Casimir bounds for a Heisenberg magnet on a tree of ten sites

Site i has spin sᵢ and spin vector Sᵢ (ħ = 1). Enclose the lowest eigenvalue E₀ of
  (a) H = 2S₁·S₂ + 2S₂·S₃ + 2S₃·S₄ + 3S₃·S₅ + 3S₅·S₆ + 2S₅·S₇ + 3S₆·S₈ + 3S₇·S₉ + 2S₈·S₁₀, with all spins 3/2
  (b) H = 2S₁·S₂ + 3S₂·S₃ + 3S₃·S₄ + 3S₃·S₅ + S₅·S₆ + S₅·S₇ + 2S₆·S₈ + 2S₇·S₉ + 3S₈·S₁₀, with all spins 3/2
  (c) H = S₁·S₂ + S₂·S₃ + S₃·S₄ + S₃·S₅ + S₅·S₆ + S₅·S₇ + S₆·S₈ + S₇·S₉ + S₈·S₁₀, with spin 5/2 on sites 1, 2, 4, 5 and 9; 1/2 on sites 3, 6, 7, 8 and 10
  (d) H = 3S₁·S₂ + 3S₂·S₃ + 2S₃·S₄ + 2S₃·S₅ + 3S₅·S₆ + 2S₅·S₇ + 2S₆·S₈ + 2S₇·S₉ + 2S₈·S₁₀, with spin 3/2 on sites 1, 5, 8 and 10; 1/2 on sites 2, 3, 4, 6, 7 and 9

Bounds are rounded outwards (lower ones down, upper ones up). Percentages come from the rounded numbers as printed.

(a) Giving each term its own lowest eigenvalue, E₀ ≥ −165/2. Larger blocks can do better, and the addition of angular momenta solves some of them.

If the spins of two groups of sites add up to p ≥ q, the scalar product of their spin vectors is at least −q(p + 1). Allowing stars (a site with some of its neighbours), write H as the sum of the left sides in
  2S₁·S₂ ≥ −2·(3/2)·(5/2) = −15/2
  3S₇·S₉ ≥ −3·(3/2)·(5/2) = −45/4
  2S₃·(S₂ + S₄ + S₅) ≥ −2·(3/2)·(11/2) = −33/2
  S₅·(S₆ + S₇) ≥ −(3/2)·4 = −6
  S₅·(S₃ + S₆ + S₇) ≥ −(3/2)·(11/2) = −33/4
  S₆·(S₅ + S₈) ≥ −6
  2S₈·(S₆ + S₁₀) ≥ −2·(3/2)·4 = −12
The shared terms add up: 2 + 1 = 3 for S₃·S₅; 1 + 1 + 1 = 3 for S₅·S₆; 1 + 1 = 2 for S₅·S₇; 1 + 2 = 3 for S₆·S₈. So E₀ ≥ −135/2 = −67.5.

For an upper bound, take the state with
  S₂ + S₄ + S₅ (spin 9/2) and S₁ + S₃ (spin 3) coupled to spin 3/2 down, with scalar product −33/2 and ⟨S₁ᶻ⟩ = ⟨S₃ᶻ⟩ = 9/10, ⟨S₂ᶻ⟩ = ⟨S₄ᶻ⟩ = ⟨S₅ᶻ⟩ = −11/10
  S₆ + S₁₀ (spin 3) and S₈ coupled to spin 3/2 up, with scalar product −6 and ⟨S₆ᶻ⟩ = ⟨S₁₀ᶻ⟩ = 6/5, ⟨S₈ᶻ⟩ = −9/10
  the singlet S₇·S₉ = −15/4
In a group of sites at its largest spin p, Sᵢ acts as sᵢ/p times the group's spin, and an inner bond gives sᵢsⱼ. The moments follow from a rule: if spins p and q are coupled to total spin S with Sᶻ = S, the first has the mean z component [S(S+1) + p(p+1) − q(q+1)]/(2S + 2). A bond between separate factors of the state gives ⟨Sᵢᶻ⟩⟨Sⱼᶻ⟩. This gives ⟨H⟩ = 2·(−11/4) + 2·(−11/4) + 2·(−11/4) + 3·(−11/4) + 3·(−11/10)·(6/5) + 3·(−3) + 3·(−15/4) + 2·(−3) = −54.96.

Hence −67.5 ≤ E₀ ≤ −54.96, a gap of 23% of the trial energy's depth below the spectrum's mean (at 0).

(b) Term by term, E₀ ≥ −75.

Allowing stars, write H as the sum of the left sides in
  2S₁·S₂ ≥ −15/2
  2S₇·S₉ ≥ −15/2
  S₈·S₁₀ ≥ −(3/2)·(5/2) = −15/4
  3S₃·(S₂ + S₄ + S₅) ≥ −3·(3/2)·(11/2) = −99/4
  S₅·(S₆ + S₇) ≥ −6
  2S₈·(S₆ + S₁₀) ≥ −12
Here 1 + 2 = 3 for S₈·S₁₀. So E₀ ≥ −123/2 = −61.5.

For an upper bound, take the state with
  S₂ + S₄ + S₅ (spin 9/2) and S₁ + S₃ (spin 3) coupled to spin 3/2 down, with scalar product −33/2 and ⟨S₁ᶻ⟩ = ⟨S₃ᶻ⟩ = 9/10, ⟨S₂ᶻ⟩ = ⟨S₄ᶻ⟩ = ⟨S₅ᶻ⟩ = −11/10
  S₈ and S₆ + S₁₀ (spin 3) coupled to spin 3/2 up, with scalar product −6 and ⟨S₆ᶻ⟩ = ⟨S₁₀ᶻ⟩ = 6/5, ⟨S₈ᶻ⟩ = −9/10
  the singlet S₇·S₉ = −15/4
This gives ⟨H⟩ = 2·(−11/4) + 3·(−11/4) + 3·(−11/4) + 3·(−11/4) + (−11/10)·(6/5) + 2·(−3) + 2·(−15/4) + 3·(−3) = −54.07.

Hence −61.5 ≤ E₀ ≤ −54.07, a gap of 14% of the trial energy's depth below the spectrum's mean (at 0).

(c) Term by term, E₀ ≥ −83/4.

Allowing stars, write H as the sum of the left sides in
  S₁·S₂ ≥ −(5/2)·(7/2) = −35/4
  S₅·S₆ ≥ −(1/2)·(7/2) = −7/4
  S₃·(S₂ + S₄ + S₅) ≥ −(1/2)·(17/2) = −17/4
  S₇·(S₅ + S₉) ≥ −(1/2)·6 = −3
  S₈·(S₆ + S₁₀) ≥ −(1/2)·2 = −1
So E₀ ≥ −75/4 = −18.75.

For an upper bound, take the state with
  S₄ + S₅ (spin 5) and S₃ + S₆ (spin 1) coupled to spin 4 up, with scalar product −6 and ⟨S₃ᶻ⟩ = ⟨S₆ᶻ⟩ = −2/5, ⟨S₄ᶻ⟩ = ⟨S₅ᶻ⟩ = 12/5
  S₉ and S₇ coupled to spin 2 up, with scalar product −7/4 and ⟨S₇ᶻ⟩ = −1/3, ⟨S₉ᶻ⟩ = 7/3
  the singlets S₁·S₂ = −35/4, S₈·S₁₀ = −3/4
This gives ⟨H⟩ = −35/4 − 3/2 − 3/2 − 3/2 + (12/5)·(−1/3) − 7/4 − 3/4 = −16.55.

Hence −18.75 ≤ E₀ ≤ −16.55, a gap of 13% of the trial energy's depth below the spectrum's mean (at 0).

(d) Term by term, E₀ ≥ −111/4.

Allowing stars, write H as the sum of the left sides in
  2S₁·S₂ ≥ −2·(1/2)·(5/2) = −5/2
  3S₅·S₆ ≥ −3·(1/2)·(5/2) = −15/4
  S₂·(S₁ + S₃) ≥ −(1/2)·3 = −3/2
  2S₃·(S₂ + S₄ + S₅) ≥ −2·(1/2)·(7/2) = −7/2
  2S₇·(S₅ + S₉) ≥ −2·(1/2)·3 = −3
  2S₈·(S₆ + S₁₀) ≥ −2·(3/2)·3 = −9
Here 2 + 1 = 3 for S₁·S₂; 1 + 2 = 3 for S₂·S₃. So E₀ ≥ −93/4 = −23.25.

For an upper bound, take the state with
  S₁ and S₂ coupled to spin 1 down, with scalar product −5/4 and ⟨S₁ᶻ⟩ = −5/4, ⟨S₂ᶻ⟩ = 1/4
  S₅ + S₉ (spin 2) and S₃ + S₆ + S₇ (spin 3/2) coupled to spin 1/2 up, with scalar product −9/2 and ⟨S₃ᶻ⟩ = ⟨S₆ᶻ⟩ = ⟨S₇ᶻ⟩ = −1/6, ⟨S₅ᶻ⟩ = 3/4, ⟨S₉ᶻ⟩ = 1/4
  the singlet S₈·S₁₀ = −15/4
  S₄ᶻ = 1/2
This gives ⟨H⟩ = 3·(−5/4) + 3·(1/4)·(−1/6) + 2·(−1/6)·(1/2) + 2·(−9/8) + 3·(−9/8) + 2·(−9/8) + 2·(−3/8) + 2·(−15/4) = −121/6 ≤ −20.1666.

Hence −23.25 ≤ E₀ ≤ −20.1666, a gap of 15% of the trial energy's depth below the spectrum's mean (at 0). Numerically (uncertified) E₀ ≈ −21.9869, so the upper bound has 59% of the slack.